The first gap of a non-separable three-dimensional optical lattice, without searching the zone

An atom in the infinite continuum has H = −(∂x² + 0.75∂y² + ∂z²) + V, of period 2π in each coordinate, with

V = −2.5 C₁ − 2.5 C₂ − 2.5 C₃ + 0.6 C₄ − 0.3 C₅ + 0.6 C₆
C₁ = cos x
C₂ = cos y
C₃ = cos z
C₄ = cos 2x cos z
C₅ = cos y cos 2z
C₆ = cos x cos 2y cos z

All quantities are dimensionless, and Eₙ(k) is the nth Bloch level. Bound Δ = min E₂(k) − max E₁(k).

Bounds are rounded outwards (lower ones down, upper ones up). Percentages and bounds on Δ come from the printed numbers.

First compare with separable potentials. For factors in [−1, 1], a product falls short of 1 by at most the sum of their shortfalls, and is at most the mean of their squares. Both bounds are exact at the origin:

−1 + cos 2x + cos z ≤ C₄ ≤ 1/2 + (1/4) cos 4x + (1/4) cos 2z
−1 + cos y + cos 2z ≤ C₅ ≤ 1/2 + (1/4) cos 2y + (1/4) cos 4z
−2 + cos x + cos 2y + cos z ≤ C₆ ≤ 1/2 + (1/6) cos 2x + (1/6) cos 4y + (1/6) cos 2z
V ≥ V₋ = −1.95 − 1.9 cos x + 0.6 cos 2x − 2.5 cos y + 0.525 cos 2y − 1.3 cos z − 0.075 cos 4z
V ≤ V₊ = 0.9 − 2.5 cos x + 0.1 cos 2x + 0.15 cos 4x − 2.8 cos y + 0.1 cos 4y − 2.5 cos z − 0.05 cos 2z

Their bands are sums of one-dimensional bands, whose edges are periodic or antiperiodic levels. Leaving out the constants:

axis | V₋: band 1 starts above | V₋: band 2 starts above | V₊: band 1 ends below
x | −0.849 | 0.354 | −1.409
y | −1.385 | −0.054 | −1.820
z | −0.573 | 0.628 | −1.466

So E₁ ≤ 0.9 − 1.409 − 1.82 − 1.466 = −3.795 and, exciting along z, E₂ ≥ −1.95 − 0.849 − 1.385 + 0.628 = −3.556. That proves Δ ≥ 0.239.

Next put walls at x, y, z = ±π. Every Bloch state is allowed by free (Neumann) walls, and every state within hard (Dirichlet) walls obeys any Bloch condition. So at all k, E₂ is at least the second free level N₂, and E₁ at most the first hard level D₁. The box's states separate by parity. Term by term V ≥ −(2.5×1 + 2.5×1 + 2.5×1 + 0.6×1 + 0.3×1 + 0.6×1) = −9, and subdividing the cell proves V ≥ v = −6.66.

The factor cosⁿ(x/2) vanishes on the walls, and has ⟨−∂x²⟩ = n²/(8n − 4) and ⟨cos hx⟩ = n!²/[(n − h)!(n + h)!]. The product with n = 3, 4 and 4 has kinetic energy 9/20 + 3/7 + 4/7, and ⟨C₁⟩ = 3/4, ⟨C₂⟩ = 4/5, ⟨C₃⟩ = 4/5, ⟨C₄⟩ = 6/25, ⟨C₅⟩ = 8/25 and ⟨C₆⟩ = 6/25. So D₁ ≤ −4.233, which with the bound from V₋ gives Δ ≥ 0.677.

N₂ is the least of the second all-even free level and the other parities' lowest ones.

In large bases of sines and cosines, Ritz's method and a Schur complement, with V ≥ −6.66 on the omitted functions, give:

walls | first function | its energy | lowest level | second level
free | 1 | 0 | [−4.289, −4.288] | [−1.445, −1.444]
free | sin(z/2) | 1.5 | [−2.397, −2.396] | –
free | sin(y/2) | 1.4375 | [−2.778, −2.777] | –
free | sin(x/2) | 1.5 | [−2.79995, −2.79994] | –
free | sin(y/2) sin(z/2) | 2.9375 | [−0.801, −0.800] | –
free | sin(x/2) sin(z/2) | 3 | [−0.622, −0.621] | –
free | sin(x/2) sin(y/2) | 2.9375 | [−1.128, −1.127] | –
free | sin(x/2) sin(y/2) sin(z/2) | 4.4375 | [1.013, 1.014] | –
hard | cos(x/2) cos(y/2) cos(z/2) | −3.0625 | [−4.27925, −4.27924] | –

So N₂ ≥ −2.79995, from the sin(x/2) level, D₁ ≤ −4.27924, and Δ ≥ 1.47929. Conversely, E₂ ≤ −2.79994 at k = (1/2, 0, 0) and E₁ ≥ −4.27925 at (1/2, 1/2, 1/2), so Δ ≤ 1.47931. Reflected in the walls, a box's states are Bloch states, and here the walls lose nothing within the precision. Smaller bases, with at least one function for each level, fall short of that upper bound on Δ as follows.

kinetic energy up to | free functions | N₂ ≥ | D₁ ≤ | Δ ≥ | relative shortfall | time
1 | 13 | −6.41 | −3.06 | −3.35 | 326% | 75 ms
2.5 | 36 | −5.42 | −3.49 | −1.93 | 230% | 0.2 s
5 | 88 | −3.46 | −4.22 | 0.76 | 49% | 94 ms
10 | 213 | −2.8050 | −4.2772 | 1.4722 | 0.48% | 0.1 s
20 | 548 | −2.79996 | −4.27921 | 1.47925 | 0.0041% | 0.2 s

Moving one pair of walls to 0 and 2π gives N₂ ≥ −4.284 and D₁ ≤ −2.797 for x; N₂ ≥ −4.288 and D₁ ≤ −2.772 for y; N₂ ≥ −4.286 and D₁ ≤ −2.392 for z. Each of these fails to separate the bands.